Free energy of the three-state Potts antiferromagnet on a two-dimensional net with coordination 2, 3, 4 and 5

The infinite net has sites A, B, C and D in each cell (x,y). The bonds are A–B, A–C, A–D(−1,0), B–B(0,1), B–D, C–D, D–D(0,1) and their translates, where a bare letter means cell 0. Each site has one of the colours a, b, c, and δᵢⱼ is 1 for equal colours and 0 otherwise. The Boltzmann weight has a factor (1/3)^δᵢⱼ for each bond. Z sums these weights on a box of N sites with free boundaries. Bound p = lim (ln Z)/N, which is −βf per site.

Bounds are rounded outwards (lower ones down, upper ones up). Gaps and percentages come from the printed numbers.

Label sublattices by x + y mod 2, and give the states a, b, c independent probabilities (1/6, 1/6, 2/3) on A₀; (7/15, 7/15, 1/15) on A₁; (15/31, 15/31, 1/31) on B₀; (1/9, 1/9, 7/9) on B₁; (4/9, 4/9, 1/9) on C₀; (2/9, 2/9, 5/9) on C₁; (1/12, 1/12, 5/6) on D₀; (23/47, 23/47, 1/47) on D₁. By Gibbs–Bogoliubov, p is at least any state's entropy plus its mean log weight, here 0.8205 + 0.2760 ln(1/3), so p ≥ 0.5172.

Order the sites by y, then x, then letter, and write the weight as a product of one factor W per site, which depends on that site and on a few earlier ones, its shield. Summing over the last site turns its W into a number R(shield), and so on backwards, so each site multiplies Z by between min R and max R. Moving a positive factor from some sites in one W to their translates in another leaves p unchanged, and can make R more even. Each site is numbered 0, and its shield 1, 2, … is the first k of its list, but always includes those before the semicolon, with which it interacts.
A: D(−1,0); B(0,−1), D(0,−1), B(1,−1), D(1,−1), B(−1,0), B(2,−1)
B: A, B(0,−1); D(0,−1), D(−1,0), B(1,−1), D(1,−1), B(−1,0)
C: A; B, D(0,−1), B(1,−1), D(1,−1), D(−1,0), B(−1,0)
D: C, B, D(0,−1); B(1,−1), D(1,−1), D(−1,0), B(−1,0)
Shield states are listed up to permuting the colours.

With nothing moved, only the sites that interact with site 0 matter.
A: W = (1/3)^δ₀₁, and R = 1/3 + 2 = 7/3 always.
B: W = (1/3)^(δ₀₁ + δ₀₂), so R(aa) = 1/9 + 2 = 19/9, R(ab) = 2×1/3 + 1 = 5/3.
C: W = (1/3)^δ₀₁, and R = 1/3 + 2 = 7/3 always.
D: W = (1/3)^(δ₀₁ + δ₀₂ + δ₀₃), so R(aaa) = 1/27 + 2 = 55/27, R(aab) = R(aba) = R(abb) = 1/9 + 1/3 + 1 = 13/9, R(abc) = 3×1/3 = 1.
Hence 7/3 × 5/3 × 7/3 × 1 ≤ e^(4p) ≤ 7/3 × 19/9 × 7/3 × 55/27, and 0.551 ≤ p ≤ 0.789.

At k = 2, move factors from 1,2 of B to 0,2 of A; 1,2 of C to 1,0 of B and 1,2 of D to 0,2 of C.
A: W = (1/3)^δ₀₁ · (9/7)^δ₀₂, so R(aa) = 3/7 + 2 = 17/7, R(ab) = 1/3 + 9/7 + 1 = 55/21.
B: W = (1/3)^(δ₀₁ + δ₀₂) · (7/9)^δ₁₂ · (8/9)^δ₀₁, so R(aa) = 56/729 + 2×7/9 = 1190/729, R(ab) = 8/27 + 1/3 + 1 = 44/27.
C: W = (1/3)^δ₀₁ · (9/8)^δ₁₂ · (7/5)^δ₀₂, so R(aa) = 21/40 + 2×9/8 = 111/40, R(ab) = 1/3 + 7/5 + 1 = 41/15.
D: W = (1/3)^(δ₀₁ + δ₀₂ + δ₀₃) · (5/7)^δ₁₂, so R(aaa) = 5/189 + 2×5/7 = 275/189, R(aab) = 5/63 + 5/21 + 5/7 = 65/63, R(aba) = R(abb) = 1/9 + 1/3 + 1 = 13/9, R(abc) = 3×1/3 = 1.
Hence 17/7 × 44/27 × 41/15 × 1 ≤ e^(4p) ≤ 55/21 × 1190/729 × 111/40 × 275/189, and 0.595 ≤ p ≤ 0.713.

At k = 3, move factors from 1,2 of B to 0,2 of A; 1,3 of B to 0,3 of A; 2,3 of B to 2,0 of D; 1,3 of C to 0,3 of A; 1,2 of C to 1,0 of B; 2,3 of D to 0,3 of B; 1,2 of D to 0,2 of C and 1,3 of D to 0,3 of C.
A: W = (1/3)^δ₀₁ · (5/4)^δ₀₂ · (15/16)^δ₀₃ · (13/14)^δ₀₃, so R(aaa) = 0.363 + 2 = 2.363, R(aab) = 0.4167 + 0.8705 + 1 ≈ 2.287, R(aba) = 0.290 + 1.250 + 1 = 2.540, R(abb) = 0.3333 + 1.0882 + 1 ≈ 2.422, R(abc) = 0.333 + 1.250 + 0.871 = 2.454.
B: W = (1/3)^(δ₀₁ + δ₀₂) · (4/5)^δ₁₂ · (16/15)^(δ₁₃ + δ₂₃) · (13/14)^δ₀₁ · (9/7)^δ₀₃, so R(aaa) = 0.121 + 2×0.910 = 1.941, R(aab) = 0.0825 + 1.0286 + 0.8000 ≈ 1.911, R(aba) = 0.424 + 0.356 + 1.067 = 1.847, R(abb) = 0.330 + 0.457 + 1.067 = 1.854, R(abc) = 0.310 + 0.333 + 1.286 = 1.929.
C: W = (1/3)^δ₀₁ · (14/13)^(δ₁₂ + δ₁₃) · (9/7)^δ₀₂ · (5/4)^δ₀₃, so R(aaa) = 105/169 + 2×196/169 = 497/169, R(aab) = 6/13 + 35/26 + 14/13 = 75/26, R(aba) = 35/78 + 18/13 + 14/13 = 227/78, R(abb) = 1/3 + 45/28 + 1 = 247/84, R(abc) = 1/3 + 9/7 + 5/4 = 241/84.
D: W = (1/3)^(δ₀₁ + δ₀₂ + δ₀₃) · (15/16)^δ₀₂ · (7/9)^(δ₁₂ + δ₂₃) · (4/5)^δ₁₃, so R(aaa) = 0.01680 + 2×0.48395 = 0.9847, R(aab) = R(abb) = 0.081 + 0.259 + 0.778 = 1.118, R(aba) = 0.089 + 0.250 + 0.800 = 1.139, R(abc) = 2×0.33333 + 0.31250 ≈ 0.9792.
Hence, rounding outwards, 2.287 × 1.846 × 241/84 × 0.9791 ≤ e^(4p) ≤ 2.541 × 1.942 × 497/169 × 1.139, and 0.618 ≤ p ≤ 0.702.

Next, arbitrary moved factors are optimized for each side separately, the lower one by a local search. The upper bound is then the Markov entropy decomposition, which replaces the entropy per site by that of a site given its shield. Gaps are relative to Δ = p − 0.4578, the gain over uniformly random states, which is 0.209 at the midpoint of the best bounds.
k | shield states | p ≥ | p ≤ | gap/Δ | time
1 | 9 | 0.551 | 0.789 | 114% | 0.09 s
2 | 11 | 0.599 | 0.708 | 52% | 0.09 s
3 | 20 | 0.651 | 0.678 | 13% | 0.1 s
4 | 56 | 0.660 | 0.676 | 7.7% | 0.1 s
5 | 164 | 0.6630 | 0.6694 | 3.1% | 0.2 s
6 | 488 | 0.6648 | 0.6679 | 1.5% | 0.4 s
7 | 1,460 | 0.6656 | 0.6672 | 0.77% | 3 s

The Bethe approximation, 0.6588, lies 3.3% of Δ below the best lower bound. At k = 6, the upper bound is 0.789 with nothing moved, no better with one-site factors, 0.6786 with pairs, 0.6681 with triples and 0.6679 with four-site factors, as with all factors.

The local distribution that attains the k = 7 upper bound has, uncertified, ⟨δᵢⱼ⟩ = 0.129, against 0.158 in the product state. With the weight (1/3)^(δᵢⱼ) changed to w^(δᵢⱼ), w = 10/33 gives p ≤ 0.6467 and w = 11/30 gives p ≤ 0.6899. As p is convex in ln w, with slope (7/4)⟨δᵢⱼ⟩, chords to p ≥ 0.6656 prove 0.113 ≤ ⟨δᵢⱼ⟩ ≤ 0.146, averaged over bonds. For the entropy s = p − (7/4)⟨δᵢⱼ⟩ ln(1/3) that means 0.882 ≤ s ≤ 0.948, out of ln 3 = 1.099.